Zero-point isotope shift between ¹³⁸Ba¹⁰B and ¹³⁸Ba¹¹B

The ⁴Σ⁻ state of ¹³⁸Ba¹⁰B, not rotating and with electron spin ignored, is modelled in cm⁻¹ on the whole line by

H = −2.18505 d²/dx² + V, V = 19310y² + 2000y³ − 2200y⁴ − 2300y⁵, y = 1 − e⁻ˣ < 1.

Here x = 1.1(r − 2.562) for a bond length r in Å, and the reduced mass 9.33514 u gives the kinetic coefficient K = 2.18505. V was fitted to B3LYP/def2-TZVPP energies from 2.23 to 3.06 Å (rms error 3 cm⁻¹ about its unrounded minimum) and made to keep a single well outside that range; the rounded numbers define H.

For ¹³⁸Ba¹¹B (reduced mass 10.1954 u) V is the same and K = 2.00068. With E(K) the lowest eigenvalue, bound Δ = E(2.18505) − E(2.00068), and the rms spread of r in ¹³⁸Ba¹⁰B. All claims are about this model, not about experiment.

Bounds, including derived ones and any figure marked "at least", are rounded outwards (lower ones down, upper ones up). Percentages of Δ come from the printed bounds, and ⟨V⟩ is the printed upper bound less the kinetic energy.

Sturm's theorem gives V ≥ 16810y², a Morse curve, so at each K used below

E(K) ≥ √(16810K) − K/4.

This is 191.1 for ¹³⁸Ba¹⁰B and 182.8 for ¹³⁸Ba¹¹B. The state exp(−px − be⁻ˣ) has kinetic energy Kp/2. For ¹³⁸Ba¹⁰B, p = 93.38 and b = 93.8 give 102.0200 and ⟨V⟩ ≈ 102.7032, so E ≤ 204.7232, with energy variance 3.664. For ¹³⁸Ba¹¹B, p = 97.58 and b = 98 give 97.6132 and ⟨V⟩ ≈ 98.3109, so E ≤ 195.9241, with energy variance 3.196. From V ≥ 16800y², the next levels are at least 569.8 and 545.5. Temple's inequality subtracts 3.664/365.08 and 3.196/349.58, leaving the lower bounds 204.7131 and 195.9148.

Subtracting gives −5 ≤ Δ ≤ 22 with the Morse bound, which does not even fix the sign. But H is linear in K, so E(K) is concave, and the slope Δ/0.18437 lies between those of chords reaching a distance h further out on either side, to fictitious masses. Errors in E are then multiplied by 0.18437/h, while curvature costs more as h grows. With h = 1, the Morse formula gives E(3.18505) ≥ 230.5 and E(1.00068) ≥ 129.4, so

(230.5 − 204.7232)/1 ≤ Δ/0.18437 ≤ (195.9241 − 129.4)/1, or 4.7 ≤ Δ ≤ 12.3.

The table repeats this with three grades of bound on E, each also calculated at the fictitious masses. The last multiplies the trial state by a sextic in y (4 ms per mass), which gives [204.7202906, 204.7202907] and [195.9213992, 195.9213993] for the two real ones.

Δ from | Morse | Temple | Temple, 7 functions
subtraction | [−5, 22] | [8.789, 8.809] | [8.7988913, 8.7988915]
h = 1 | [4.7, 12.3] | [7.7, 10.6] | [7.7, 10.6]
h = 0.3 | [−1, 17] | [8.3, 9.4] | [8.3, 9.4]
h = 0.08 | [−24, 39] | [8.50, 9.12] | [8.53, 9.10]
h = 0.02 | [−119, 130] | [8.49, 9.11] | [8.58, 9.03]
h = 0.004 | [−624, 610] | [8.1, 9.5] | [8.60, 9.01]

With the Morse bound, chords at h = 1 narrow the width from 307% of Δ to 86%. With Temple's, subtraction (0.23% of Δ) beats the best chords (7.0%, at h = 0.08). With 7 functions, subtraction (2.3×10⁻⁶% of Δ) beats the best chords (4.7%, at h = 0.004). The table's best ends give 8.7988913 ≤ Δ ≤ 8.7988915 cm⁻¹. The harmonic rule √19310·(√2.18505 − √2.00068) = 8.8570 is too high by at least 0.058; less the Morse term 0.18437/4 it is 8.8109, too high by at least 0.012.

The slope dE/dK is ⟨−d²/dx²⟩. Chords to K = 2.18505 ± 0.002, with 11 functions, put it between 46.6776 and 46.6993, so Heisenberg's inequality gives Var x ≥ 1/(4·46.6993). In the other direction, the sum rule Σₙ(Eₙ − E₀)|x₀ₙ|² = 2.18505 gives Var x ≤ 2.18505/(E₁ − E₀). From V ≥ 16800y², E₂ ≥ 944, and Lehmann's method with 10 functions proves E₁ − E₀ ≥ 406.288. Dividing by the scale 1.1 Å⁻¹, the rms spread of r in ¹³⁸Ba¹⁰B lies in [6.651, 6.667] pm. A grid solution has 6.660 pm, with 0.44% of the sum rule beyond n = 1 (both uncertified). The harmonic value 6.6300 pm is too low by at least 0.021 pm.

Gaps and ratios use the printed bounds unless stated. Intermediate decimals and uncertified values are each rounded from full precision.